A moment bootstrap for the Hubbard model on the two-leg ladder at n = 2/3

Spin-½ electrons move on an infinite one-dimensional lattice with sites A and B in each cell. Each cell's bonds, with the far end's cell offset in brackets, are of two types:
  α (legs): A–A(1), B–B(1)
  β (rungs): A–B
Each site has three bonds.

  H = −Σ_bonds t T_ij + Σ_sites U d_i,

with T_ij = Σ_σ (c†_iσ c_jσ + h.c.), n_i = n_i↑ + n_i↓ and d_i = n_i↑ n_i↓. Here t = 1 and U = 6. There are n = 2/3 electrons per site, or 4/3 per cell, and e is the ground-state energy per site. Which families of operators raise the lower bound on e most?

Bounds on e are rounded outwards (lower ones down, upper ones up). Gaps and percentages come from the rounded bounds.

For any operators O_a, the matrix ⟨O_a† O_b⟩ is positive semidefinite. The expectation values (moments) of a ground state averaged over the symmetries of H obey this. So the least energy of all symmetric moments that do, and that have the given density, is a lower bound, which a sum of squares certifies. Sites are named by position, so B1 is site B of cell 1. The equation of motion
  [c↑(A1), H] = −[c↑(A0) + c↑(B1) + c↑(A2)] + 6 n↓(A1) c↑(A1)
suggests which O to try.

Positive density matrices on single bonds, kept throughout, give e ≥ −1.6181. At that optimum the amplitudes g = ⟨c†_i↑ c_j↑⟩ around a site have Σg² = 3 × 0.3157² ≈ 0.299, above Pauli's limit ⟨n↑⟩(1 − ⟨n↑⟩) = 0.333 × 0.667 ≈ 0.222. Operators are taken from windows: those of radius 0 to 3, counted in bonds, around the sites A0 A1 hold 2, 6, 10 and 14 sites. Taking as O every c_i and c†_i in the largest window gives −1.2891. That optimum has Σg² = 3 × 0.219² ≈ 0.144. The site is empty, spin up, spin down or doubly occupied with probabilities 0.338, 0.329, 0.329 and 0.004, for which Cauchy–Schwarz allows 0.329(√0.338 + √0.004)² ≈ 0.137, so no state has these moments. Adding b_iσ = (2n_i,−σ − 1)c_iσ gives −1.0883. With windows of radius 0, 1, 2 and 3 this bound is −1.6181, −1.1557, −1.0938 and −1.0883.

Upper bounds come from trial states. Uncorrelated sites, filled at random so as to minimize just the on-site terms, have energy 0. A Hartree–Fock state in a quadrupled cell (local spins up to 0.36, a net spin of 0.08 per site, densities that differ by up to 0.18 on equivalent sites) gives e ≤ −0.7482. Matrix-product states of bond dimension 16, 40 and 100 give e ≤ −0.8869, −0.9068 and −0.9146. A gap is the distance from a lower bound to −0.9146, relative to the energy 0.9146 gained over the uncorrelated sites.

Each round now tries every remaining family and keeps the best. One-site operators fill the window of radius 3, and the others that of radius 2, which has 12 bonds. Here a pair i, j is a bond; a triple i, j, k is any three connected sites; l is two bonds from i; ñ_i = n_i − 1; S is the spin. Adjoints and all spin components are included. The 4-site ρ is the density matrix of the sites A0 B0 A1 B1. Trials above a size limit were skipped. Each entry is the rise of the rounded lower bound, in percent of the distance 0.1737 from −1.0883 to the upper bound, and 0 stands for anything under 0.05.
family | new moments at first | round 1 | round 2 | round 3 | round 4 | round 5
{n_i, n_i², S_i, c†_i c_j} | 149 | 0.4 | 0 | 0 | 0.1 | 0.2
{c_i c_i, c_i c_j} | 57 | 0 | 0 | 0 | 0 | 0
ñ_i c_j | 105 | 15.6 | 3.2 | 2.1 | 3.5 | kept
S_i c_j | 142 | 41.8 | kept | kept | kept | kept
c†_i c_j c_j | 105 | 5.2 | 0.9 | 0.9 | 0.6 | 0.5
S_i b_j | 142 | 18.3 | 6.0 | 4.5 | kept | kept
c†_i c_j c_k | 1342 | 12.2 | not tried | not tried | not tried | not tried
c†_i c_l | 84 | 0 | 0 | 0 | 0 | 0
S_i c_l | 195 | 17.4 | 9.4 | kept | kept | kept
S_i S_l | 58 | 0 | 0 | 0 | 0 | 0
4-site ρ | 275 | 16.5 | 2.4 | 0.4 | 2.5 | 0.8
Once S_i b_j is in, the gain from 4-site ρ grows from 0.4% to 2.5%. Most of what 4-site ρ offered in round 1 is also supplied by S_i c_j. Most of what ñ_i c_j offered in round 1 is also supplied by S_i c_j.

In the ladder each row adds to those above it. The last columns are some uncertified means at one optimum. Sums and limits use their unrounded values.
added | moments | largest matrix | seconds for this solve alone | lower bound | gap | d_i | T_ij on α | T_ij on β | S_i·S_j on α | S_i·S_j on β | Σg² | its Cauchy–Schwarz limit
bonds only | 18 | 4 | <0.1 | −1.6181 | 77% | 0.046 | 1.263 | 1.263 | −0.181 | −0.181 | 0.299 | 0.198
c_i | 30 | 14 | <0.1 | −1.2891 | 41% | 0.004 | 0.876 | 0.876 | −0.244 | −0.244 | 0.144 | 0.137
b_i | 54 | 28 | <0.1 | −1.0883 | 19% | 0.013 | 0.822 | 0.692 | −0.212 | −0.327 | 0.114 | 0.158
S_i c_j | 196 | 52 | 0.2 | −1.0157 | 11% | 0.022 | 0.778 | 0.744 | −0.101 | −0.120 | 0.110 | 0.173
S_i c_l | 504 | 80 | 0.7 | −0.9994 | 9.3% | 0.024 | 0.791 | 0.701 | −0.107 | −0.094 | 0.109 | 0.175
S_i b_j | 884 | 104 | 3 | −0.9916 | 8.4% | 0.026 | 0.790 | 0.710 | −0.106 | −0.096 | 0.110 | 0.177
ñ_i c_j | 1171 | 128 | 4 | −0.9855 | 7.8% | 0.027 | 0.789 | 0.711 | −0.106 | −0.095 | 0.110 | 0.179
4-site ρ | 1377 | 128 | 7 | −0.9841 | 7.6% | 0.027 | 0.792 | 0.704 | −0.105 | −0.093 | 0.109 | 0.179

From the bound −0.9841 after round 5, leaving out c_i costs 0.0882; b_i costs 0.0835; S_i c_j costs 0.0293; S_i c_l costs 0.0108; S_i b_j costs 0.0102; ñ_i c_j costs 0.0032; 4-site ρ costs 0.0014.

The gap 0.0695 of the best bound splits among the terms of H by the difference of their uncertified means:
term | coefficient per site | mean in the bound | in the best trial state | part of the gap
d_i | 6 | 0.02656 | 0.02937 | 0.0169
T_ij on α bonds | −1 | 0.79150 | 0.74905 | 0.0425
T_ij on β bonds | −0.5 | 0.70386 | 0.68364 | 0.0101

Result: −0.9841 ≤ e ≤ −0.9146, a gap of 7.6%. The best mean-field energy found, −0.7482, is too high by 0.1664 to 0.2359.